Li₃H⁹⁺ as two crossed pairs: a lower bound from the local energy of a combination of Slater functions

An electron moves around these fixed nuclei, with positions (x, y, z) in bohr:
  1: charge 1 at (0.263, 0, 0.316)
  2: charge 3 at (0.063, 0.2, −0.164)
  3: charge 3 at (0.063, −0.2, −0.164)
  4: charge 3 at (−0.137, 0, 0.316)
E is the ground-state energy. In atomic units, without the constant repulsion between the nuclei, H = −∇²/2 + V, where V is the sum over the nuclei of −(charge)/(distance from the nucleus). Write Δ for ∇².
A variational calculation with many Gaussians gives E ≈ −20.562 (computed). The task is to prove a lower bound without a basis set.

Terms that are alike share a coefficient, and are written as sums:
  Σ is over all the nuclei
  Σ_A is over nucleus 1
  Σ_B is over nuclei 2 and 3
  Σ_C is over nucleus 4
  Σ_K is over the pair (1, 4), 0.40 apart
  Σ_L is over the pair (2, 3), 0.40 apart
  Σ_M is over the pairs (1, 2) and (1, 3), 0.56 apart
  Σ_N is over the pairs (2, 4) and (3, 4), 0.56 apart
  Σ_T is over the triple (1, 2, 3)
Inside a sum, a, b and d are the electron's distances from the first, second and third nucleus. So |∇a| = 1 and Δa = 2/a, and c = ∇a·∇b is the cosine of the angle between the directions to the two nuclei. Also r² = x² + y² + z².

For a positive function P, which may have cusps but no kink across a surface, the local energy of φ = P is
  W = Hφ/φ = V − ΔP/(2P).
For any state ψ, integration by parts gives ⟨ψ|H − W|ψ⟩ = ∫|∇ψ − ψ∇φ/φ|²/2 ≥ 0, so E ≥ inf W (Barta's inequality). If P is a linear combination of fixed functions, W ≥ a given bound is one linear constraint on the coefficients for each point, so the best bound comes from linear programs, and needs no integrals. Only a few constraints are active. Adding a multiple of f to P changes W at the rate ((V − W)f − Δf/2)/P. The sum of these rates, weighted by the active constraints' Lagrange multipliers, is the rate at which the best bound starts to change, so it gives the coefficient's sign. The exception is an f that outgrows P far away, as a negative coefficient would then make P negative. Limits are for ε → 0⁺. Where W diverges, the constraint is that its leading coefficient is not negative, and the rates are those of that coefficient. The rates use the printed coefficients. Multipliers and optimized values are only computed. The multipliers add up to 1, apart from those where W diverges, and negligible ones are left out. “Proved” means that P > 0 and W ≥ the bound were verified for all configurations by interval arithmetic on boxes, with 1/r as a coordinate far away, and with each pole bounded through its coefficient. Proved bounds are rounded down, and the gaps and their percentages come from the bounds and E as printed.

Far away, W tends to −k²/2 if P falls off as exp(−kr), so the bound can only approach E if k ≤ √(−2E) ≈ 6.41. Start with equal orbitals on all the nuclei, P = Σ(exp(−6a)). At a nucleus, W has a pole with coefficient 6/P minus the charge. For one nucleus of each kind:
  nucleus 1: P ≈ 1.161, coefficient 4.168
  nucleus 2: P ≈ 1.161, coefficient 2.168
  nucleus 4: P ≈ 1.161, coefficient 2.168
No pole is negative, and E ≥ −31.5 is proved, which leaves a gap of 11 to the computed E. W is lowest at (0.01, 0, 0.03), 0.28 from nuclei 2 and 3, which is constraint (1).

Each new term comes from a scan of simple ones, with exponents and constants sized from the variational calculation. Every candidate in turn is added, with all the coefficients roughly optimized, and is set aside if that fails or makes them very large. One of the rest is picked by how close its bound comes to the computed E, with a penalty for a long formula. The other candidates shown are sampled afterwards, favouring those that gain, but leaving out any that beat it or nearly tie. Pairs of the candidates shown are tried too, though some may be skipped. A pair is kept only if it looks clearly better than those tried that include the term picked and have no tiny coefficient. The search also tries dropping a term that it added earlier. These tries are reported only when they are adopted.

Round 1. About 150 candidates are tried for a term βf, including these:
  f = Σ_C(a exp(−6a)), Δf = Σ_C((2/a − 24 + 36a) exp(−6a)). It outgrows P far away, so β ≥ 0.
  f = Σ_N(a² exp(−6b)), Δf = Σ_N((6 − 12a²/b + 36a² − 24ac) exp(−6b)). It outgrows P far away, so β ≥ 0.
  f = Σ_N((a + b) exp(−3a − 3b)), Δf = Σ_N((2/a + 2/b − 24 − 6a/b − 6b/a + 18a + 18b − 12c + 18ac + 18bc) exp(−3a − 3b)). It outgrows P far away, so β ≥ 0.
  f = Σ_L((a − b) exp(−6a) + (b − a) exp(−6b)), Δf = Σ_L((2/a − 2/b − 24 + 12b/a + 36a − 36b + 12c) exp(−6a) + (−2/a + 2/b − 24 + 12a/b − 36a + 36b + 12c) exp(−6b)).
  f = exp(−6√(0.1 + r²)), Δf = (36r²/(0.1 + r²) + 6r²/((0.1 + r²)√(0.1 + r²)) − 18/√(0.1 + r²)) exp(−6√(0.1 + r²)).
With all the coefficients optimized again:
  f | rate at (1) | best β | bound
  Σ_C(a exp(−6a)) | 0.61 | 2.5 | −30.6
  Σ_N(a² exp(−6b)) | −2.6 | no gain (meaning under about 1% of what is left to gain)
  Σ_N((a + b) exp(−3a − 3b)) | 2.4 | 4.8 | −28.0
  Σ_L((a − b) exp(−6a) + (b − a) exp(−6b)) | 3.6 | 1.1 | −28.6
  exp(−6√(0.1 + r²)) | 6.4 | 6.4 | −24.6
Keep exp(−6√(0.1 + r²)), so that P = Σ(exp(−6a)) + β exp(−6√(0.1 + r²)).
With β = 6, E ≥ −24.7 is proved, which leaves a gap of 4.1.
At the optimum, the active constraints are:
  (1) (0.1, 0.07, −0.2), 0.14 from nucleus 2: multiplier 0.67
  (2) (0.11, 0, −0.23), 0.22 from nuclei 2 and 3: multiplier 0.33

Round 2. About 150 candidates are tried for a term γf, including these:
  f = Σ_N((a − b) exp(−6a)), Δf = Σ_N((2/a − 2/b − 24 + 12b/a + 36a − 36b + 12c) exp(−6a)).
  f = Σ_L((a − b)² exp(−3a − 3b)), Δf = Σ_L((4(a − b)/a − 6(a − b)²/a − 4(a − b)/b − 6(a − b)²/b + 4(1 − c) + 18(1 + c)(a − b)²) exp(−3a − 3b)).
  f = x exp(−10√(0.1 + r²)), Δf = (100r²x/(0.1 + r²) + 10r²x/((0.1 + r²)√(0.1 + r²)) − 50x/√(0.1 + r²)) exp(−10√(0.1 + r²)).
  f = Σ_A(exp(−6a)), Δf = Σ_A((36 − 12/a) exp(−6a)).
  f = Σ_M(a² exp(−6b)), Δf = Σ_M((6 − 12a²/b + 36a² − 24ac) exp(−6b)). It outgrows P far away, so γ ≥ 0.
With all the coefficients optimized again:
  f | rates at (1), (2) | weighted sum | best γ | bound
  Σ_N((a − b) exp(−6a)) | −0.88, 0.43 | −0.45 | no gain
  Σ_L((a − b)² exp(−3a − 3b)) | −0.56, −0.83 | −0.65 | −4.1 | −23.9
  x exp(−10√(0.1 + r²)) | 0.041, 0.045 | 0.042 | 19 | −24.1
  Σ_A(exp(−6a)) | −0.66, −0.51 | −0.61 | −0.85 | −24.1
  Σ_M(a² exp(−6b)) | −0.66, −0.70 | −0.67 | no gain
Keep Σ_L((a − b)² exp(−3a − 3b)), so that P = Σ(exp(−6a)) + β exp(−6√(0.1 + r²)) + γ Σ_L((a − b)² exp(−3a − 3b)).
With γ = −4 and β = 3, E ≥ −24 is proved, which leaves a gap of 3.4.

Round 3. So far k = 6. Try other values in P = Σ(exp(−ka)) + β exp(−k√(0.1 + r²)) + γ Σ_L((a − b)² exp(−0.5ka − 0.5kb)), optimizing the coefficients for each:
  k = 4.6: −26.72
  k = 5.1: −25.20
  k = 5.5: −24.32
  k = 6: −23.87
  k = 6.4: −23.86
Keep k = 6.4, so that P = Σ(exp(−6.4a)) + β exp(−6.4√(0.1 + r²)) + γ Σ_L((a − b)² exp(−3.2a − 3.2b)).
With γ = −5 and β = 5, E ≥ −24 is proved, which leaves a gap of 3.4.

Round 4. About 150 candidates are tried for a term δf, including these:
  f = Σ_A(exp(−6.4a)/(1 + a)), Δf = Σ_A((−12.8/(a(1 + a)) + 40.96/(1 + a) − 2/(a(1 + a)²) + 12.8/(1 + a)² + 2/(1 + a)³) exp(−6.4a)).
  f = Σ_B(exp(−6.4a)), Δf = Σ_B((40.96 − 12.8/a) exp(−6.4a)).
  f = Σ_L((a − b) exp(−6.4a) + (b − a) exp(−6.4b)), Δf = Σ_L((2/a − 12.8(a − b)/a − 2/b + 12.8(c − 1) + 40.96(a − b)) exp(−6.4a) + (−2/a + 2/b − 12.8(b − a)/b + 12.8(c − 1) + 40.96(b − a)) exp(−6.4b)).
  f = Σ_M((a − b)² exp(−3.2a − 3.2b)), Δf = Σ_M((4(a − b)/a − 6.4(a − b)²/a − 4(a − b)/b − 6.4(a − b)²/b + 4(1 − c) + 20.48(1 + c)(a − b)²) exp(−3.2a − 3.2b)).
  f = Σ_K(exp(−5a − 5b)), Δf = Σ_K((−10/a − 10/b + 50 + 50c) exp(−5a − 5b)).
  f = Σ_M(exp(−5.12a − 1.28b)), Δf = Σ_M((−10.24/a − 2.56/b + 1.6384(17 + 8c)) exp(−5.12a − 1.28b)).
  f = Σ_N(exp(−6.4a)/(1 + b)), Δf = Σ_N((−12.8/(a(1 + b)) + 40.96/(1 + b) − 2/(b(1 + b)²) + 12.8c/(1 + b)² + 2/(1 + b)³) exp(−6.4a)).
With all the coefficients optimized again:
  f | best δ | bound
  Σ_A(exp(−6.4a)/(1 + a)) | −0.79 | −23.1
  Σ_B(exp(−6.4a)) | −0.18 | −23.7
  Σ_L((a − b) exp(−6.4a) + (b − a) exp(−6.4b)) | no gain
  Σ_M((a − b)² exp(−3.2a − 3.2b)) | −4.0 | −23.4
  Σ_K(exp(−5a − 5b)) | 0.17 | −23.7
  Σ_M(exp(−5.12a − 1.28b)) | no gain
  Σ_N(exp(−6.4a)/(1 + b)) | −0.27 | −23.7
Keep Σ_A(exp(−6.4a)/(1 + a)), so that P = Σ(exp(−6.4a)) + β exp(−6.4√(0.1 + r²)) + γ Σ_L((a − b)² exp(−3.2a − 3.2b)) + δ Σ_A(exp(−6.4a)/(1 + a)).
With δ = −0.78, γ = −4 and β = 6, E ≥ −23.2 is proved, which leaves a gap of 2.6.

Round 5. About 140 candidates are tried for a term ηf, including these:
  f = exp(−6.4√(0.3 + r²)), Δf = (40.96r²/(0.3 + r²) + 6.4r²/((0.3 + r²)√(0.3 + r²)) − 19.2/√(0.3 + r²)) exp(−6.4√(0.3 + r²)).
  f = Σ_C(a² exp(−6.4a)), Δf = Σ_C((6 − 38.4a + 40.96a²) exp(−6.4a)). It outgrows P far away, so η ≥ 0.
  f = Σ_L((a − b) exp(−6.4a) + (b − a) exp(−6.4b)).
  f = Σ_M(exp(−6.4a)/(1 + b)), Δf = Σ_M((−12.8/(a(1 + b)) + 40.96/(1 + b) − 2/(b(1 + b)²) + 12.8c/(1 + b)² + 2/(1 + b)³) exp(−6.4a)).
  f = Σ_T((a + b + d) exp(−2.2a − 2.2b − 2.2d)).
  f = Σ_N((a + b) exp(−3.2a − 3.2b)), Δf = Σ_N((2/a − 6.4(a + b)/a + 2/b − 6.4(a + b)/b − 12.8(1 + c) + 20.48(1 + c)(a + b)) exp(−3.2a − 3.2b)). It outgrows P far away, so on its own it needs η ≥ 0.
  f = Σ_C(a exp(−6.4a)), Δf = Σ_C((2/a − 25.6 + 40.96a) exp(−6.4a)). It outgrows P far away, so on its own it needs η ≥ 0.
With all the coefficients optimized again:
  f | best η | bound
  exp(−6.4√(0.3 + r²)) | 7.2 | −22.92
  Σ_C(a² exp(−6.4a)) | 0.35 | −23.07
  Σ_L((a − b) exp(−6.4a) + (b − a) exp(−6.4b)) | no gain
  Σ_M(exp(−6.4a)/(1 + b)) | 0.18 | −23.11
  Σ_T((a + b + d) exp(−2.2a − 2.2b − 2.2d)) | 1.1 | −22.93
  Σ_N((a + b) exp(−3.2a − 3.2b)) | 1.2 | −22.60
  Σ_C(a exp(−6.4a)) | 0.30 | −22.94
Some of their pairs, including the one that looked best, as ηf + ζg:
  f | g | best η, ζ | bound
  exp(−6.4√(0.3 + r²)) | Σ_T((a + b + d) exp(−2.2a − 2.2b − 2.2d)) | 1.8, 0.57 | −22.91
  Σ_L((a − b) exp(−6.4a) + (b − a) exp(−6.4b)) | Σ_N((a + b) exp(−3.2a − 3.2b)) | 0.51, 1.4 | −22.56
  Σ_T((a + b + d) exp(−2.2a − 2.2b − 2.2d)) | Σ_C(a exp(−6.4a)) | 1.0, 1.2 | −22.33
  Σ_L((a − b) exp(−6.4a) + (b − a) exp(−6.4b)) | Σ_M(exp(−6.4a)/(1 + b)) | 0.56, 0.22 | −23.10
Keep Σ_T((a + b + d) exp(−2.2a − 2.2b − 2.2d)) and Σ_C(a exp(−6.4a)), so that P = Σ(exp(−6.4a)) + β exp(−6.4√(0.1 + r²)) + γ Σ_L((a − b)² exp(−3.2a − 3.2b)) + δ Σ_A(exp(−6.4a)/(1 + a)) + η Σ_T((a + b + d) exp(−2.2a − 2.2b − 2.2d)) + ζ Σ_C(a exp(−6.4a)).
With ζ = 1.2, η = 1, δ = −0.79, γ = −3 and β = 4, E ≥ −22.36 is proved, which leaves a gap of 1.8.
At the optimum, the active constraints are:
  (1) (0.143, 0.13, −0.096), 0.13 from nucleus 2: multiplier 0.39
  (2) (−0.01, 0.38, 0.06), 0.30 from nucleus 2: multiplier 0.37
  (3) (0.03, 0, 0.27), 0.17 from nucleus 4: multiplier 0.21
  (4) (0.16, 0, −0.28), 0.25 from nuclei 2 and 3: multiplier 0.03
  (5) (0.263 + ε, 0, 0.316), on nucleus 1: the coefficient of 1/ε in W, multiplier 0.087

Round 6. About 140 candidates are tried for a term κf, including these:
  f = Σ_L((a + b) exp(−3.2a − 3.2b)), Δf = Σ_L((2/a − 6.4(a + b)/a + 2/b − 6.4(a + b)/b − 12.8(1 + c) + 20.48(1 + c)(a + b)) exp(−3.2a − 3.2b)).
  f = Σ_N((b² − a²) exp(−10b)), Δf = Σ_N((20a²/b − 60b − 100a² + 40ac + 100b²) exp(−10b)).
  f = Σ_N(a exp(−6.4b)), Δf = Σ_N((2/a − 12.8a/b + 40.96a − 12.8c) exp(−6.4b)).
  f = Σ_B(exp(−6.4a)).
  f = Σ_N(exp(−3.2a − 3.2b)/(a + b)), Δf = Σ_N((−6.4/(a(a + b)) − 6.4/(b(a + b)) + 20.48(1 + c)/(a + b) − 2/(a(a + b)²) − 2/(b(a + b)²) + 12.8(1 + c)/(a + b)² + 4(1 + c)/(a + b)³) exp(−3.2a − 3.2b)).
With all the coefficients optimized again:
  f | rates at (1), (2), (3), (4), (5) | weighted sum | best κ | bound
  Σ_L((a + b) exp(−3.2a − 3.2b)) | −0.39, 0.38, −0.41, 0.48, −0.055 | −0.088 | no gain
  Σ_N((b² − a²) exp(−10b)) | 0.0027, 0.25, 2.7, −0.020, 0.0097 | 0.66 | 0.44 | −22.20
  Σ_N(a exp(−6.4b)) | −0.80, −0.89, −1.3, −0.18, −0.15 | −0.93 | −0.34 | −22.08
  Σ_B(exp(−6.4a)) | 3.0, −0.31, −1.9, −1.5, −0.099 | 0.60 | 0.092 | −22.30
  Σ_N(exp(−3.2a − 3.2b)/(a + b)) | 0.26, −0.31, 3.4, −2.4, −0.17 | 0.61 | no gain
Keep Σ_N(a exp(−6.4b)), so that P = Σ(exp(−6.4a)) + β exp(−6.4√(0.1 + r²)) + γ Σ_L((a − b)² exp(−3.2a − 3.2b)) + δ Σ_A(exp(−6.4a)/(1 + a)) + η Σ_T((a + b + d) exp(−2.2a − 2.2b − 2.2d)) + ζ Σ_C(a exp(−6.4a)) + κ Σ_N(a exp(−6.4b)).
With κ = −0.33, ζ = 1.2, η = 1.4, δ = −0.8, γ = −3.3 and β = 3, E ≥ −22.11 is proved, which leaves a gap of 1.5.
At the optimum, the active constraints are:
  (1) (−0.1, 0.42, 0.05), 0.35 from nucleus 2: multiplier 0.46
  (2) (0.151, 0.135, −0.073), 0.14 from nucleus 2: multiplier 0.38
  (3) (0.004, 0, 0.324), 0.14 from nucleus 4: multiplier 0.16
  (4) (0.263 + ε, 0, 0.316), on nucleus 1: the coefficient of 1/ε in W, multiplier 0.096
  (5) (ε − 0.137, 0, 0.316), on nucleus 4: the coefficient of 1/ε in W, multiplier 0.026

Round 7. About 140 candidates are tried for a term νf, including these:
  f = Σ_K(exp(−3.2a − 3.2b)/(a + b)), Δf = Σ_K((−6.4/(a(a + b)) − 6.4/(b(a + b)) + 20.48(1 + c)/(a + b) − 2/(a(a + b)²) − 2/(b(a + b)²) + 12.8(1 + c)/(a + b)² + 4(1 + c)/(a + b)³) exp(−3.2a − 3.2b)).
  f = Σ_M((b − a) exp(−6.4b)), Δf = Σ_M((−2/a + 2/b − 12.8(b − a)/b + 12.8(c − 1) + 40.96(b − a)) exp(−6.4b)).
  f = Σ_N((a − b) exp(−6.4a)), Δf = Σ_N((2/a − 12.8(a − b)/a − 2/b + 12.8(c − 1) + 40.96(a − b)) exp(−6.4a)).
  f = z exp(−6.4√(0.1 + r²))/(0.1 + r²), Δf = (−32z/((0.1 + r²)√(0.1 + r²)) − 10z/(0.1 + r²)² + 40.96r²z/(0.1 + r²)² + 32r²z/((0.1 + r²)²√(0.1 + r²)) + 8r²z/(0.1 + r²)³) exp(−6.4√(0.1 + r²)).
  f = z exp(−6.4√(0.3 + r²))/(0.3 + r²), Δf = (−32z/((0.3 + r²)√(0.3 + r²)) − 10z/(0.3 + r²)² + 40.96r²z/(0.3 + r²)² + 32r²z/((0.3 + r²)²√(0.3 + r²)) + 8r²z/(0.3 + r²)³) exp(−6.4√(0.3 + r²)).
With all the coefficients optimized again:
  f | rates at (1), (2), (3), (4), (5) | weighted sum | best ν | bound
  Σ_K(exp(−3.2a − 3.2b)/(a + b)) | −1.1, −1.6, 45, 5.4, 2.0 | 6.7 | 0.0094 | −22.05
  Σ_M((b − a) exp(−6.4b)) | 0.90, 2.7, 0.12, 0.036, −0.028 | 1.5 | 0.21 | −21.91
  Σ_N((a − b) exp(−6.4a)) | 1.6, 0.66, 0.28, −0.017, −0.040 | 1.0 | 0.40 | −21.79
  z exp(−6.4√(0.1 + r²))/(0.1 + r²) | 0.11, −1.4, 0.81, −0.081, −0.23 | −0.37 | no gain
  z exp(−6.4√(0.3 + r²))/(0.3 + r²) | 0.052, −0.089, 0.16, −0.016, −0.038 | 0.013 | no gain
Keep Σ_N((a − b) exp(−6.4a)), so that P = Σ(exp(−6.4a)) + β exp(−6.4√(0.1 + r²)) + γ Σ_L((a − b)² exp(−3.2a − 3.2b)) + δ Σ_A(exp(−6.4a)/(1 + a)) + η Σ_T((a + b + d) exp(−2.2a − 2.2b − 2.2d)) + ζ Σ_C(a exp(−6.4a)) + κ Σ_N(a exp(−6.4b)) + ν Σ_N((a − b) exp(−6.4a)).
With ν = 0.4, κ = −0.4, ζ = 1.14, η = 1.7, δ = −0.82, γ = −3.7 and β = 0.9, E ≥ −21.82 is proved, which leaves a gap of 1.3.
At the optimum, the active constraints are:
  (1) (0.16, 0.13, −0.08), 0.15 from nucleus 2: multiplier 0.48
  (2) (−0.34, 0.35, 0.01), 0.46 from nucleus 2: multiplier 0.33
  (3) (0.08, 0.23, −0.36), 0.20 from nucleus 2: multiplier 0.17
  (4) (−0.12, 0, 0.45), 0.14 from nucleus 4: multiplier 0.02
  (5) (0.263 + ε, 0, 0.316), on nucleus 1: the coefficient of 1/ε in W, multiplier 0.07

Round 8. About 140 candidates are tried for a term τf, including these:
  f = x exp(−10√(0.1 + r²)).
  f = Σ_M(exp(−3.2a − 6.4b)), Δf = Σ_M((−6.4/a − 12.8/b + 10.24(5 + 4c)) exp(−3.2a − 6.4b)).
  f = Σ_L(b exp(−6.4a) + a exp(−6.4b)), Δf = Σ_L((2/b − 12.8b/a + 40.96b − 12.8c) exp(−6.4a) + (2/a − 12.8a/b + 40.96a − 12.8c) exp(−6.4b)).
  f = r² exp(−6.4√(0.1 + r²)), Δf = (6 + 40.96r⁴/(0.1 + r²) + 6.4r⁴/((0.1 + r²)√(0.1 + r²)) − 44.8r²/√(0.1 + r²)) exp(−6.4√(0.1 + r²)). It outgrows P far away, so τ ≥ 0.
  f = Σ_A(exp(−6.4a)), Δf = Σ_A((40.96 − 12.8/a) exp(−6.4a)).
With all the coefficients optimized again:
  f | rates at (1), (2), (3), (4), (5) | weighted sum | best τ | bound
  x exp(−10√(0.1 + r²)) | 0.13, −0.033, 0.0027, 0.0081, −0.0030 | 0.052 | 1.3 | −21.76
  Σ_M(exp(−3.2a − 6.4b)) | 3.0, −0.59, −1.2, −0.57, 0.24 | 1.0 | 0.14 | −21.72
  Σ_L(b exp(−6.4a) + a exp(−6.4b)) | −1.8, 0.57, 2.8, −0.76, −0.065 | −0.22 | no gain
  r² exp(−6.4√(0.1 + r²)) | −0.15, 0.38, 0.056, −0.055, −0.013 | 0.061 | no gain
  Σ_A(exp(−6.4a)) | −1.77, −0.363, −0.390, −3.00, 10.4 | −0.37 | −0.73 | −21.57
Keep Σ_A(exp(−6.4a)), so that P = Σ(exp(−6.4a)) + β exp(−6.4√(0.1 + r²)) + γ Σ_L((a − b)² exp(−3.2a − 3.2b)) + δ Σ_A(exp(−6.4a)/(1 + a)) + η Σ_T((a + b + d) exp(−2.2a − 2.2b − 2.2d)) + ζ Σ_C(a exp(−6.4a)) + κ Σ_N(a exp(−6.4b)) + ν Σ_N((a − b) exp(−6.4a)) + τ Σ_A(exp(−6.4a)).
With τ = −0.7, ν = 0.4, κ = −0.4, ζ = 1.2, η = 2.1, δ = −0.236, γ = −3.7 and β = 0.79, E ≥ −21.61 is proved, which leaves a gap of 1.0.

In all, P = Σ(exp(−6.4a)) + 0.79 exp(−6.4√(0.1 + r²)) − 3.7 Σ_L((a − b)² exp(−3.2a − 3.2b)) − 0.236 Σ_A(exp(−6.4a)/(1 + a)) + 2.1 Σ_T((a + b + d) exp(−2.2a − 2.2b − 2.2d)) + 1.2 Σ_C(a exp(−6.4a)) − 0.4 Σ_N(a exp(−6.4b)) + 0.4 Σ_N((a − b) exp(−6.4a)) − 0.7 Σ_A(exp(−6.4a))
gives E ≥ −21.61. The gap is 5.1% of the binding energy, −E.